One electron on the bare nuclei of ethylene

The 6 nuclei of C₂H₄ are fixed by this idealized Z-matrix, in bohr and degrees:
C1
C2 C1 2.5
H3 C1 2.05 C2 121
H4 C1 2.05 C2 121 H3 180
H5 C2 2.05 C1 121 H3 180
H6 C2 2.05 C1 121 H3 0
One nonrelativistic electron in ℝ³ has H = −½Δ − Σ Zᵢ/rᵢ in atomic units. We enclose the deepest levels of this ion, C₂H₄¹⁵⁺.

Bounds are rounded outwards (lower ones down, upper ones up). Percentages come from the printed numbers.

Near a nucleus Z, the other 5 attract by Φ + U₁ + U₂ + …, where the multipole Uₗ has the angular mean square (Mₗrˡ)²/(2l+1), so M₁ is the field. Its 1s level should be near e = −Z²/2 − Φ. Distances are shown rounded, but all sums use them unrounded.
C1 and C2: Φ = 6/2.5 + 2×1/2.05 + 2×1/3.97 ≈ 3.880, so e ≈ −21.880. The fields at C1, 0.96 from C2, 0.24 from H3, 0.24 from H4, 0.064 from H5 and 1 more, combine to M₁ = 0.829; M₂ = 0.412 and M₃ = 0.221.

Cutting space into disjoint balls and their exterior, with Neumann conditions, lowers every level. For a nucleus alone in a ball of radius d, the slopes of hydrogen's regular s and p solutions at Zd give floors, in units of Z²: C (d = 0.9) has its first two levels above −0.504×36 and −0.183×36; H (d = 0.6) has no level under −2.557. In C1's ball the others attract by at most Σ Z/(distance − 0.9) ≈ 6/1.6 + 2×1/1.15 + 2×1/3.07, which rounds up to 6.2. The exterior's potential is harmonic, so it is lowest on some ball's surface. For each ball, here are that attraction, the floors under its first two levels, and the floor under the potential on its surface.
ball | others | first | second | surface
C1, C2 | 6.2 | −24.4 | −12.8 | −12.9
H3 (the worst H) | 6.8 | −9.4 | – | −8.5
So at most 2 levels lie under ρ = −12.9, set by C1's surface, and the ground energy is at least −24.4, against −128 for the united atom.

With that count, Temple's lower bound lies about σ²/(−12.9 − e) under the energy of a trial function with variance σ². A plain 1s has σ² ≈ M₁²/Z² + 9M₂²/2Z⁴ + 45M₃²/Z⁶. The factor 1 + Σ Uₗ(1/(lZ²) + r/((l+1)Z)), over l ≤ L, cancels those multipoles and gains about 9M₁²/4Z⁴ + 15M₂²/2Z⁶ + 525M₃²/8Z⁸.
C1 and C2: σ² ≈ 0.829²/36 + 0.412²/288 + 0.221²/1037 ≈ 0.020, and with every remainder bounded it is at most 0.020, costing 0.020/8.98 = 0.0022. Polarizing gains 0.0012 + 2.7×10⁻⁵ + 1.9×10⁻⁶, and leaves σ² ≤ 0.00082, 9.5×10⁻⁵, 2.9×10⁻⁵ for L = 1, 2, 3.

Lehmann's method treats the 2 functions together: if (H−λ)(H−ρ) is negative on the span of m of them, m levels lie between λ and ρ. Terms between sites are bounded by Cauchy–Schwarz. This and Ritz's upper bounds take 0.1 s of interval arithmetic. The table has each level's enclosure without polarization, its widths before rounding as L grows, and the best enclosure.
level | near | L=0 | widths at L=1, 2, 3 | best | width/Φ
1 | C1/C2 | [−21.8835, −21.8798] | 0.001, 0.001, 0.001 | [−21.883, −21.881] | 0.05%
2 | C1/C2 | [−21.8821, −21.8785] | 0.001, 0.001, 0.001 | [−21.882, −21.879] | 0.08%

C1 and C2, 2.5 apart, have an element of H − e of at most 0.002 between their functions, which limits the widths more than σ² does. Levels 1 and 2 aren't resolved, and differ by at most 0.0040. The balls' −24.4 was 12% too low.